Delsarte–Yudin bounds for 44 pure states on ℂP⁴ with the Yukawa repulsion exp(−5r)/r

N = 44 pure states of a system with 5 levels act as classical particles. Unit vectors x and y have the distance r = √(1 − |⟨x,y⟩|²). The energy E sums exp(−5r)/r over all 946 pairs, and E₀ is its minimum.

Bounds are rounded outwards (lower ones down, upper ones up). Gaps come from the printed bounds.

Write exp(−5r)/r as f(t), with t = |⟨x,y⟩|². The zonal polynomials of ℂP⁴ are P₁ = (5t − 1)/4, P₂ = (21t² − 12t + 1)/10, P₃ = (84t³ − 84t² + 21t − 1)/20, P₄ = (330t⁴ − 480t³ + 216t² − 32t + 1)/35, … By the addition theorem, each structure factor S_k = 1 + (1/22) Σ_pairs P_k(t) is a sum of squares. For h = Σ c_k P_k,
E = 968 c₀ − 22 h(1) + Σ_pairs (f − h) + 22 Σ_(k≥1) c_k S_k,
so E₀ ≥ 968 c₀ − 22 h(1) if h ≤ f and c₁, c₂, … ≥ 0.

Where should h touch f? The uniform moments are ⟨t^j⟩ = 1/5, 1/15, 1/35, … If S₁ to S_m vanished, a particle's 43 partners would have Σ t^j = 44⟨t^j⟩ − 1 = 39/5, 29/15, 9/35, … up to j = m. Rule m, the Gauss or Radau quadrature for these sums, puts w partners at each root t of a polynomial. As f's derivatives are nonnegative, its Hermite interpolant there is an h ≤ f. Each has c_k ≥ 0, and proves E₀ ≥ 22 Σ w f. The last column is the rule's own 1 + Σ w P_(m+1)(t), which no real configuration can make negative. All entries are calculated from the unrounded t and w.
m | polynomial | t (w) | f(t) | lower bound | S_(m+1)
1 | 215t − 39 | 0.181 (43) | 0.01199 | 11.341 | −1.1
2 | t(117t − 29) | 0 (11.53), 0.248 (31.47) | 0.006738, 0.01509 | 12.1548 | 0.93
At m = 3, 399t² + 72t − 31 has a root outside (0, 1). Rule 2 has S₄ = 1.6, S₅ = 0.51, S₆ = 1.2, S₇ = 0.97, S₈ = 0.99, and nothing negative up to k = 14, so by duality those degrees add nothing.

For an explicit h of degree 2, round the nodes to 0, 0.25, 0.25 (doubled where h is tangent). Calculated unrounded and shown to 7 decimals, f's divided differences are
order 0: 0.0067379, 0.0152026, 0.0152026
order 1: 0.0338588, 0.0540213
order 2: 0.0806502
h = 0.0067379 + 0.0338588t + 0.0806502t(t − 0.25)
= 0.0067379 + 0.0136962t + 0.0806502t²
= 0.0148539 + 0.0478257 P₁ + 0.0384049 P₂.
Here f − h = t(t − 0.25)² f⁽³⁾(ξ)/6 ≥ 0, h(1) = 0.10108 and E₀ ≥ 12.154.

The best of 1000 numerical descents has, numerically, 6 kinds of site (18 + 12 + 9 + 3 + 1 + 1), with t from 0 to 0.278. Its verified energy gives 12.1548 ≤ E₀ ≤ 12.1796. Random positions average 16.587, so the correlation energy (the amount that the upper bound saves) is 4.407. Relative to the correlation energy, the gap is 19% at degree 1 and 0.56% at 2.

Of the remaining gap of 0.0248, Σ (f − h) supplies 49.8% (all shares are uncertified, and from unrounded values). Here the trial's pairs are assigned to the relaxed optimum's nearest shell in t:
r | partners, relaxed | partners, trial | share of gap
0.867 | 31.5 | 30.82 | 24.9%
1.000 | 11.5 | 12.18 | 24.9%
The S_k supply 50.2%. Forbidding P_k at degree 2 adds the last column to the relative gap. A 0 means zero within the solvers' tolerance.
k | c_k | relaxed S_k | trial S_k | share of gap | loss
1 | 0.0477 | 0 | 0.00057 | 2.4% | 131%
2 | 0.0381 | 0 | 0.014 | 47.8% | 18%

No slack term can exceed the gap, so a ground state has every r ≥ 0.62 (by interval bounds on the last f − h; the trial's least is 0.850) and S₁ ≤ 0.0248/(22c₁) ≤ 0.024.